The N–Se midpoint density in HNSe from density matrices under an energy cap

HNSe lies in the yz plane, with z pointing from N to Se and H on the +y side. It has N–H = 1.03 Å, N–Se = 1.72 Å and ∠HNSe = 108°. Ĥ is the Coulomb Hamiltonian of 10 electrons (32 more are frozen) in 8 orbitals: 13a′² 14a′² 15a′² 5a″² 16a′² of Hartree–Fock (RHF) in cc-pVDZ, and the 3 virtual combinations closest to the STO-3G space. Its rounded integrals define a finite-basis problem, not the continuum one. Energies are in mEh, with totals counted from E(RHF) = −2454.755 Eh. The Fock levels are 13a′ −833 (60% on Se), 14a′ −609 (56% on N), 15a′ −501 (61% on N), 5a″ −429 (52% on Se), 16a′ −333 (86% on Se), 6a″ 64 (52% on N), 17a′ 350 (58% on Se) and 18a′ 561 (57% on H). Percentages are uncertified weights of orbitals on atoms and, below, of vectors in excitations i → a of the RHF determinant (only the largest are listed).

ψ is the lowest of 616 ¹A′ states (in Cs), and A is the N–Se midpoint density, the density of all electrons halfway between those nuclei (in a₀⁻³). Operators are projected on these states. Enclose ⟨A⟩ in ψ by semidefinite programs over the 616 elements of the one- and two-electron density matrices, given the electron number N, the spin S and an upper bound U on the energy. Bounds are rounded outwards. Widths are taken from the printed bounds; other table entries, intermediate steps and diagnostics use unrounded values.

The one-electron matrix of A has the rounded eigenvalues 0 (×7), 0.061, and the frozen electrons add 0.0921. Filling the unrounded ones from either end with 5 pairs gives A₋ = 0.092 ≤ A ≤ A₊ = 0.215. Shell by shell, RHF gives 0.09210 (frozen electrons) + 2×0.01525 (13a′) + 2×0.01063 (14a′) + 2×0.02926 (15a′) + 2×0.00054 (16a′) ≈ 0.2035. Every state has ⟨O†O⟩ ≥ 0 for O ~ aa (D), a†a† (Q) and a†a (G), and ⟨O†O + OO†⟩ ≥ 0 for aaa (T1). For O ~ a†a that keep its spin and spatial symmetry, the eigenstate ψ also obeys 16 Brillouin equations ⟨[Ĥ, O]⟩ = 0 (B) and, being the lowest, stability, ⟨[O†, [Ĥ, O]]⟩ ≥ 0 (St). So ⟨A⟩ lies between the extremes of A over all density matrices that pass these tests and have ⟨Ĥ⟩ ≤ U; no gap is needed. With U = −93.19, from full CI, verified dual solutions give these intervals, whose widths are in units of 0.000597, the distance from RHF's 0.203456 to the uncertified true 0.202859:
conditions | largest block | seconds | energy ≥ | ⟨A⟩ | width
D and occupations ≤ 2 | 24 | 0.29 | −4979 | [0.092, 0.215] | 210
DQ | 24 | 0.41 | −518 | [0.126, 0.215] | 150
DQG | 40 | 0.83 | −104 | [0.195, 0.208] | 22
DQG + B | 40 | 0.80 | −104 | [0.1990, 0.2045] | 9.2
DQG + T1 | 94 | 2.3 | −98.9 | [0.1977, 0.2068] | 15
DQG + T1 + B | 94 | 2.2 | −98.9 | [0.2003, 0.2041] | 6.4

B removes 58% of the DQG width. It cannot raise the energy bound, since the relaxed set is closed under orbital rotations. T1 takes the distance from that bound to U from 10.81 to 5.71, for which a square-root law predicts a width of 0.013×√(5.71/10.81) ≈ 0.0094; it is 0.0091. Keeping occupations between 0 and 2, DQG + B gives [0.1980, 0.2047] without D, [0.190, 0.208] without Q and [0.132, 0.215] without G.

On states of this N and S, with the squares O†O sorted by O's spin, the DQG certificates read, with rounded multipliers, A − 0.195 ⪰ 0.000367(U − Ĥ) + squares, whose mean in ψ includes 63% from singlet G, 16% from triplet G and 11% from singlet Q; and 0.208 − A ⪰ 0.000216(U − Ĥ) + squares, whose mean in ψ includes 63% from singlet G, 14% from triplet G and 11% from singlet Q. DQG's extreme one-electron density matrices (uncertified) differ most in:
element | of A | at the minimum | in ψ | at the maximum
15a′–17a′ | 0.0123 | −0.105 | 0.031 | 0.158
5a″–6a″ | 0 | −0.044 | 0.034 | 0.117
14a′–17a′ | 0.0074 | −0.087 | −0.024 | 0.046
13a′–17a′ | 0.0089 | −0.032 | 0.033 | 0.099
The minimum has |⟨[Ĥ, O]⟩| = 150 for the rotation of 15a′ into 17a′, and a violated doublet T1 condition, led by a(14a′) a(15a′) a(18a′). The maximum has |⟨[Ĥ, O]⟩| = 150 for the rotation of 15a′ into 17a′, and a violated doublet T1 condition, led by a(14a′) a(15a′) a(18a′).

Looser caps give these intervals, beside the extremes over genuine states under the same cap:
cap U | all ¹A′ states (uncertified) | DQG | DQG + B | DQG + B + St
none | – | [0.092, 0.215] | [0.092, 0.215] | [0.110, 0.215]
0 (RHF) | [0.177, 0.214] | [0.173, 0.214] | [0.181, 0.209] | [0.181, 0.209]
−87.7 (CISD) | [0.1981, 0.2068] | [0.193, 0.209] | [0.1977, 0.2049] | [0.1977, 0.2049]
−93.19 (full CI) | [0.20268, 0.20304] | [0.195, 0.208] | [0.1990, 0.2045] | [0.1990, 0.2045]

Under the RHF and CISD caps, DQG + B gives a narrower interval than perfect knowledge of which density matrices belong to states would. With no cap, B and St leave 85% of DQG's interval, and B alone 100%. Every interval contains the RHF value, 0.20346, so the direction of the correlation shift is not decided.